Weighted Anderson clusters for the spin-½ Heisenberg J₁–J₂–J₃ chain

Each site n ∈ ℤ has a spin Sₙ of length ½ (ħ = 1), and

H = Σₙ [Sₙ·Sₙ₊₁ + Sₙ·Sₙ₊₂ + 0.75 Sₙ·Sₙ₊₃].

Bound the ground-state energy per site, e, by sharing each coupling among its copies in a finite cluster, equally and then optimally.

Gaps come from the printed, rounded bounds.

If the translates of K add up to H, then e is at least K's lowest level. All bounds are verified and rounded outwards. On S₁…S₄, equal shares give

K = (1/3) (S₁·S₂ + S₂·S₃ + S₃·S₄) + (1/2) (S₁·S₃ + S₂·S₄) + (3/4) S₁·S₄.

For total spin 0, with S₁ + S₂ of length 0 or 1, the matrix is [[−1/2, √3/48], [√3/48, −7/8]]. The sectors of K begin at −(33 + 2√21)/48 ≈ −0.8784 for total spin 0 (2 multiplets), −0.495 for 1 (3) and 0.6875 for 2 (1). So e ≥ −0.879.

The lowest multiplet has ⟨S₁·S₂⟩ = 0.24, ⟨S₂·S₃⟩ = −0.58 and ⟨S₃·S₄⟩ = 0.24. To first order, moving part of a positive coupling to a copy with a higher mean raises the level. Optimizing and rounding gives

K = 0.45 S₁·S₂ + 0.1 S₂·S₃ + 0.45 S₃·S₄ + 0.5 S₁·S₃ + 0.5 S₂·S₄ + 0.75 S₁·S₄.

For total spin 0, with S₁ + S₂ of length 0 or 1, the matrix is [[−27/40, −3√3/80], [−3√3/80, −7/10]]. The sectors of K begin at −(55 + 2√7)/80 ≈ −0.754 for total spin 0, −0.538 for 1 and 0.6875 for 2. So e ≥ −0.754. This cluster's −0.75 in the table below uses the shares before rounding.

Matrix-product states of bond dimension χ give e ≤ −0.384 (χ = 2), −0.462 (χ = 4), −0.471 (χ = 8), −0.476 (χ = 16) and −0.477 (χ = 32 to 48). For 10 of the 11 clusters tried, picked by their results, the table has the lower bound with equal shares, that level's total spin, and the bound with optimized shares. A gap is the distance to −0.477 as a fraction of |e| ≈ 0.477.

cluster | states | equal shares | total spin | gap | optimized | gap | time
S₁…S₄ | 16 | −0.879 | 0 | 84% | −0.75 | 57% | 0.01 s
S₁…S₅ | 32 | −0.613 | ½ | 29% | −0.594 | 25% | 0.03 s
S₁…S₆ | 64 | −0.672 | 0 | 41% | −0.5625 | 18% | 0.03 s
S₁…S₇ | 128 | −0.589 | ½ | 23% | −0.524 | 9.9% | 0.05 s
S₁…S₈ | 256 | −0.595 | 0 | 25% | −0.516 | 8.2% | 0.3 s
S₁…S₉ | 512 | −0.546 | ½ | 14% | −0.508 | 6.5% | 0.4 s
S₁…S₁₀ | 1024 | −0.566 | 0 | 19% | −0.505 | 5.9% | 1 s
S₁…S₁₁ | 2048 | −0.536 | ½ | 12% | −0.497 | 4.2% | 2 s
S₁…S₁₂ | 4096 | −0.548 | 0 | 15% | −0.493 | 3.4% | 4 s
S₁…S₁₃ | 8192 | −0.524 | ½ | 9.9% | −0.492 | 3.1% | 16 s

So −0.492 ≤ e ≤ −0.477. The lower bound comes from the row S₁…S₁₃, by a separate certificate that is not printed. Optimized, S₁…S₈ already beats the −0.524 of 13 spins with equal shares. On S₁…S₁₁ optimizing gains 0.039. With the rest kept equal, reweighting Sₙ·Sₙ₊₁ and Sₙ·Sₙ₊₂ alone recovers 92% of the unrounded gain; Sₙ·Sₙ₊₃ alone, 15% (separate gains need not add up).

On S₁…S₁₃, the rounded shares below, listed from left to right, prove e ≥ −0.493. This cluster's −0.492 in the table above uses the shares before rounding. At the optimum, some state of the lowest level gives all copies of a term one mean. The means are uncertified.

term | copies' means at equal shares | new shares | common mean at the optimum | trial state
Sₙ·Sₙ₊₁ | −0.12, 0.09, 0.08, 0.04, −0.02, 0.10, 0.10, −0.02, 0.04, 0.08, 0.09, −0.12 | 0.01, 0.03, 0.07, 0.11, 0.14, 0.14, 0.14, 0.14, 0.11, 0.07, 0.03, 0.01 | 0.036 | 0.010
Sₙ·Sₙ₊₂ | −0.61, −0.32, −0.27, −0.47, −0.38, −0.17, −0.38, −0.47, −0.27, −0.32, −0.61 | 0.02, 0.06, 0.08, 0.13, 0.13, 0.16, 0.13, 0.13, 0.08, 0.06, 0.02 | −0.392 | −0.384
Sₙ·Sₙ₊₃ | −0.14, −0.32, −0.18, −0.20, −0.26, −0.26, −0.20, −0.18, −0.32, −0.14 | 0.03, 0.06, 0.07, 0.11, 0.11, 0.11, 0.1, 0.07, 0.06, 0.03 | −0.181 | −0.139

Periodic rings have the uncertified energies per site −0.4893 for 14 sites (inside [−0.492, −0.477]), −0.4635 for 15 (above) and −0.4751 for 16 (above).

With coupling J on Sₙ·Sₙ₊₃, the cluster S₁…S₄ has these rounded best shares. The upper bounds use χ ≤ 16.

J | equal-share bound | shares of Sₙ·Sₙ₊₁ | Sₙ·Sₙ₊₂ | e ≥ | e ≤
0.375 | −0.752 | 0.345, 0.31, 0.345 | 0.5, 0.5 | −0.751 | −0.461
1.125 | −1.126 | 0.5, 0, 0.5 | 0.5, 0.5 | −0.84375 | −0.565
1.5 | −1.396 | 0.5, 0, 0.5 | 0.5, 0.5 | −1.125 | −0.690
2.25 | −1.950 | 0.5, 0, 0.5 | 0.5, 0.5 | −1.6875 | −0.998